Sharing out the kinetic energy in H₅⁴⁺ as a piece of the triangular lattice

Nuclei 1–5, each of charge 1, are fixed in the xy plane at (0,1), (1,0), (3,0), (4,1) and (6,1), with x in units of 0.4 and y in units of 0.4√3. An electron in ℝ³, at distances r₁, …, r₅ from them, has H = −½Δ − 1/r₁ − … − 1/r₅ in atomic units. How well do fragments of fewer than 5 nuclei bound its ground energy E from below?

Bounds are rounded outwards (lower ones down, upper ones up). Gaps, and the percentages of them closed, come from the printed bounds.

The point group is Cs, and no two sites are equivalent. The distances are
site | to 1 | to 2 | to 3 | to 4 | to 5
1 | 0 | 0.8 | 1.39 | 1.6 | 2.4
2 | 0.8 | 0 | 0.8 | 1.39 | 2.12
3 | 1.39 | 0.8 | 0 | 0.8 | 1.39
4 | 1.6 | 1.39 | 0.8 | 0 | 0.8
5 | 2.4 | 2.12 | 1.39 | 0.8 | 0

If H is an average of Hamiltonians with charges on fewer sites, E is at least the average of their ground energies, since H's ground state is a trial state for each of these fragments. Single atoms do best with charge 5 each and the weights 1/5, 1/5, 1/5, 1/5 and 1/5, which gives E ≥ −12.5. For more sites, a search with linear programs picks weights, and charges in steps of 0.5. Beyond pairs it skips some sets of sites, favouring the most spread out. Pairs are certified in spheroidal coordinates, larger fragments by Birman–Schwinger.

With nearest-neighbour pairs:
−½Δ − 3/r₁ − 2/r₂ (sites 0.8 apart) ≥ −7.219, weight 1/3
−½Δ − 2/r₂ − 3/r₃ (sites 0.8 apart) ≥ −7.219, weight 1/6
−½Δ − 3/r₃ − 2/r₄ (sites 0.8 apart) ≥ −7.219, weight 1/6
−½Δ − 2/r₄ − 3/r₅ (sites 0.8 apart) ≥ −7.219, weight 1/3
The charges add up: (1/3)(3) = 1 on {1}; (1/3)(2) + (1/6)(2) = 1 on {2}; (1/6)(3) + (1/6)(3) = 1 on {3}; (1/6)(2) + (1/3)(2) = 1 on {4}; (1/3)(3) = 1 on {5}. So E ≥ −(1/3)(7.219) − (1/6)(7.219) − (1/6)(7.219) − (1/3)(7.219) ≥ −7.219.

With all pairs:
−½Δ − 2.5/r₁ − 2.5/r₃ (sites 1.39 apart) ≥ −5.317, weight 1/5
−½Δ − 2.5/r₁ − 2.5/r₄ (sites 1.6 apart) ≥ −4.976, weight 1/5
−½Δ − 2.5/r₂ − 2.5/r₄ (sites 1.39 apart) ≥ −5.317, weight 1/5
−½Δ − 2.5/r₂ − 2.5/r₅ (sites 2.12 apart) ≥ −4.431, weight 1/5
−½Δ − 2.5/r₃ − 2.5/r₅ (sites 1.39 apart) ≥ −5.317, weight 1/5
The charges add up: (1/5)(2.5) + (1/5)(2.5) = 1 on {1}; (1/5)(2.5) + (1/5)(2.5) = 1 on {2}; (1/5)(2.5) + (1/5)(2.5) = 1 on {3}; (1/5)(2.5) + (1/5)(2.5) = 1 on {4}; (1/5)(2.5) + (1/5)(2.5) = 1 on {5}. So E ≥ −(1/5)(5.317) − (1/5)(4.976) − (1/5)(5.317) − (1/5)(4.431) − (1/5)(5.317) ≥ −5.072.

With triples:
−½Δ − 1/r₁ − 1.5/r₂ − 2/r₄ (sites 0.8, 1.6, 1.39 apart) ≥ −4.060, weight 1/5
−½Δ − 2/r₁ − 1.5/r₃ − 1.5/r₄ (sites 1.39, 1.6, 0.8 apart) ≥ −4.647, weight 1/5
−½Δ − 2/r₁ − 2/r₃ − 2/r₅ (sites 1.39, 2.4, 1.39 apart) ≥ −5.103, weight 1/5
−½Δ − 1.5/r₂ − 1.5/r₃ − 2/r₅ (sites 0.8, 2.12, 1.39 apart) ≥ −4.402, weight 1/5
−½Δ − 2/r₂ − 1.5/r₄ − 1/r₅ (sites 1.39, 2.12, 0.8 apart) ≥ −3.887, weight 1/5
The charges add up: (1/5)(1) + (1/5)(2) + (1/5)(2) = 1 on {1}; (1/5)(1.5) + (1/5)(1.5) + (1/5)(2) = 1 on {2}; (1/5)(1.5) + (1/5)(2) + (1/5)(1.5) = 1 on {3}; (1/5)(2) + (1/5)(1.5) + (1/5)(1.5) = 1 on {4}; (1/5)(2) + (1/5)(2) + (1/5)(1) = 1 on {5}. So E ≥ −(1/5)(4.060) − (1/5)(4.647) − (1/5)(5.103) − (1/5)(4.402) − (1/5)(3.887) ≥ −4.420.

With quadruples:
−½Δ − 1.5/r₁ − 1/r₂ − 1.5/r₃ − 2/r₅ (sites 0.8, 1.39, 2.4, 0.8, 2.12, 1.39 apart) ≥ −5.022, weight 1/4
−½Δ − 1/r₁ − 1.5/r₂ − 2/r₄ (sites 0.8, 1.6, 1.39 apart) ≥ −4.060, weight 1/8
−½Δ − 2/r₁ − 1.5/r₃ − 1/r₄ − 1/r₅ (sites 1.39, 1.6, 2.4, 0.8, 1.39, 0.8 apart) ≥ −4.732, weight 1/4
−½Δ − 1.5/r₂ − 0.5/r₃ − 1.5/r₄ − 0.5/r₅ (sites 0.8, 1.39, 2.12, 0.8, 1.39, 0.8 apart) ≥ −3.494, weight 1/4
−½Δ − 1.5/r₂ − 1/r₃ − 1/r₄ − 1/r₅ ≥ −3.955, weight 1/8
The charges add up: (1/4)(1.5) + (1/8)(1) + (1/4)(2) = 1 on {1}; (1/4)(1) + (1/8)(1.5) + (1/4)(1.5) + (1/8)(1.5) = 1 on {2}; (1/4)(1.5) + (1/4)(1.5) + (1/4)(0.5) + (1/8)(1) = 1 on {3}; (1/8)(2) + (1/4)(1) + (1/4)(1.5) + (1/8)(1) = 1 on {4}; (1/4)(2) + (1/4)(1) + (1/4)(0.5) + (1/8)(1) = 1 on {5}. So E ≥ −(1/4)(5.022) − (1/8)(4.060) − (1/4)(4.732) − (1/4)(3.494) − (1/8)(3.955) ≥ −4.314.

All 5 nuclei together, with 10 Sturmian shells each, give −4.1779 ≤ E ≤ −4.1727 in 1.4 s. Gaps are measured from −4.1727.
fragments | site sets tried | lower | gap/(−E) | previous gap closed | added time
atoms | 5 | −12.5 | 200% | – | –
nearest-neighbour pairs | 4 | −7.219 | 73% | 63% | 0.4 s
all pairs | 10 | −5.072 | 22% | 70% | 0.3 s
triples | 7 | −4.420 | 5.9% | 73% | 25 s
quadruples | 4 | −4.314 | 3.4% | 43% | 26 s

By weight, the chosen pairs are 1.58 apart, against 1.35 over all 10 pairs. Searching again without one pair takes −5.072 to −5.310 for {1,3}, −5.210 for {2,4}, −5.210 for {3,5}, −5.102 for {1,4} and −5.102 for {2,5}. The pair bound lets each fragment choose its own state, with these uncertified moments:
state | ⟨−½Δ⟩ | ⟨1/r⟩ at 1 | ⟨1/r⟩ at 2 | ⟨1/r⟩ at 3 | ⟨1/r⟩ at 4 | ⟨1/r⟩ at 5
{1,3}, charges 2.5, 2.5 | 2.82 | 1.63 | – | 1.63 | – | –
{1,4}, charges 2.5, 2.5 | 2.74 | 1.54 | – | – | 1.54 | –
{2,4}, charges 2.5, 2.5 | 2.82 | – | 1.63 | – | 1.63 | –
{2,5}, charges 2.5, 2.5 | 2.79 | – | 1.44 | – | – | 1.44
{3,5}, charges 2.5, 2.5 | 2.82 | – | – | 1.63 | – | 1.63
all 5 | 1.5 | 0.897 | 1.21 | 1.46 | 1.29 | 0.800
On average they pay 2.80 of kinetic energy for 7.87 of attraction, where the real state pays 1.5 for 5.7.

The nuclei repel by at least 8.679, so the −7.219 from nearest-neighbour pairs, unlike the atoms' bound, puts this geometry above −0.5, the energy of hydrogen and 4 distant bare nuclei.